Band bottom of a centred rectangular array of quantum dots with plane group cm

A particle in the infinite continuum has H = −∇²/(4π²) + V. The cell is spanned by perpendicular vectors of lengths 1 and 0.8, with the extra translation (1/2, 1/2). With centres in fractional coordinates, V = −20 in a square of side 0.14 (parallel to the axes) centred at (0, 0.3); V = −40 in squares of side 0.12 (parallel to the axes) centred at (1/4, 0.4) and (1/4, 0.9); and V = 0 elsewhere. Bound its least energy E₀.

Bounds are rounded outwards (lower ones down, upper ones up), and each term in a sum's upper bound is rounded up. Percentage widths come from the printed numbers.

The squares fill f = 2×0.14²/0.8 ≈ 0.04900 and 4×0.12²/0.8 ≈ 0.07200 of the cell. So ⟨V⟩ ≈ −3.860, its variance is σ² ≈ 119.9, and −40 ≤ E₀ ≤ −3.86. Wave vectors are listed in the reciprocal basis, so exp(2πi G·r) is periodic for integers G = (h, j) with h + j even, and |G|² = h² + 1.5625j². The ground state is periodic, and every wave but the constant has kinetic energy t = |G|² ≥ 2.5625. Temple's bound fails, since 2.5625 − 40 doesn't exceed ⟨V⟩. Capping all those t at 2.5625 lowers H to 2.5625 + V minus 2.5625 times the projector on the constant. So E is a lower bound if 2.5625 + V − E is positive, with harmonic mean at least 2.5625. At E = −37.64 that mean is 1/(0.049/20.2025 + 0.072/0.2025 + 0.879/40.2025) ≈ 2.633.

The Fourier coefficients are V(G) = Σ V f F S, where F is the product of sin x/x at x = π × side × each Cartesian component of G, and S is the mean of exp(−2πi G·r) over the centres. Let w sum |V(G)|² over a set of equivalent G, so that by Parseval the w total σ². Off the constant, H ≥ t − 40, so by the Schur complement any E below −37.4375 with Σ w/(t − 40 − E) ≤ ⟨V⟩ − E is a lower bound. Try E = −37.61, with F and w calculated from unrounded values:

G | count | t | F | S | w | w/(t − 2.39) ≤
(1, 1) | 4 | 2.5625 | 0.920, 0.941 | −0.309 − 0.951i, 0 | 3.25177 | 18.851
(2, 0) | 2 | 4 | 0.876, 0.908 | 1, −1 | 6.1696 | 3.833
(0, 2) | 2 | 6.25 | 0.810, 0.858 | −0.809 + 0.588i, 0.309 + 0.951i | 15.911 | 4.123
(2, 2) | 4 | 10.25 | 0.710, 0.779 | −0.809 + 0.588i, −0.309 − 0.951i | 18.227 | 2.319
(3, 1) | 4 | 10.5625 | 0.698, 0.771 | −0.309 − 0.951i, 0 | 1.870 | 0.229
(1, 3) | 4 | 15.0625 | 0.585, 0.682 | 0.809 + 0.588i, 0 | 1.315 | 0.104
(4, 0) | 2 | 16 | 0.558, 0.662 | 1, 1 | 12.037 | 0.885
(4, 2) | 4 | 22.25 | 0.452, 0.568 | −0.809 + 0.588i, 0.309 + 0.951i | 13.288 | 0.670

The remaining 47.83, or 40% of σ², has t ≥ 23.0625 and adds at most 2.314. The total, 33.328, is under ⟨V⟩ − E ≥ 33.749, so E₀ ≥ −37.61, which beats −37.64.

Now keep all waves below t = Λ, and write [g] for a function's matrix in them. Schur's bound subtracts ([V²] − [V]²)/(Λ − 40 − E) from [V]. Capping the kinetic energy at Λ replaces [V] by [1/(Λ + V − E)]⁻¹ − Λ + E, since a positive g is at least [1/g]⁻¹. Either way, E is a lower bound if t plus that matrix has no eigenvalue below E.

waves | Λ | Ritz (upper) | Schur | capped | width/(⟨V⟩ − E₀) | time
1 | 2.56 | −3.86 | −40.70 | −37.64 | 173% | 16 ms
9 | 10.25 | −8.77 | −40.23 | −32.03 | 119% | 17 ms
23 | 22.25 | −15.90 | −36.33 | −27.52 | 60% | 30 ms
67 | 56.25 | −22.60 | −26.13 | −24.52 | 9.8% | 89 ms
199 | 160 | −23.24 | −23.73 | −23.65 | 2.1% | 0.5 s
593 | 478 | −23.386 | −23.462 | −23.458 | 0.37% | 7.4 s

So −23.458 ≤ E₀ ≤ −23.386. The table's percentages take ⟨V⟩ − E₀ as 19.526. From 67 waves on, the width falls about as Λ^−1.5. The Ritz state has kinetic energy 11, and 0.0014% and 86% of its weight in the two sets of squares, which fill 4.9% and 7.2%.

Second-order perturbation theory has Σw/t ≈ 1.2690 + 1.5424 + 2.5458 + 1.7782 + 0.1770 + 0.0873 + 0.7523 + 0.5972, plus at most 2.074. Its energy, in [−14.69, −12.60], is provably too high.

At other strengths:

V scaled by | ⟨V⟩ | capped, one wave | E₀ from 199 waves
−1 | 3.86 | 0.28 | [1.009, 1.025]
0.25 | −0.97 | −7.69 | [−2.036, −2.015]
1 | −3.86 | −37.64 | [−23.65, −23.24]
4 | −15.44 | −157.63 | [−137.7, −135.4]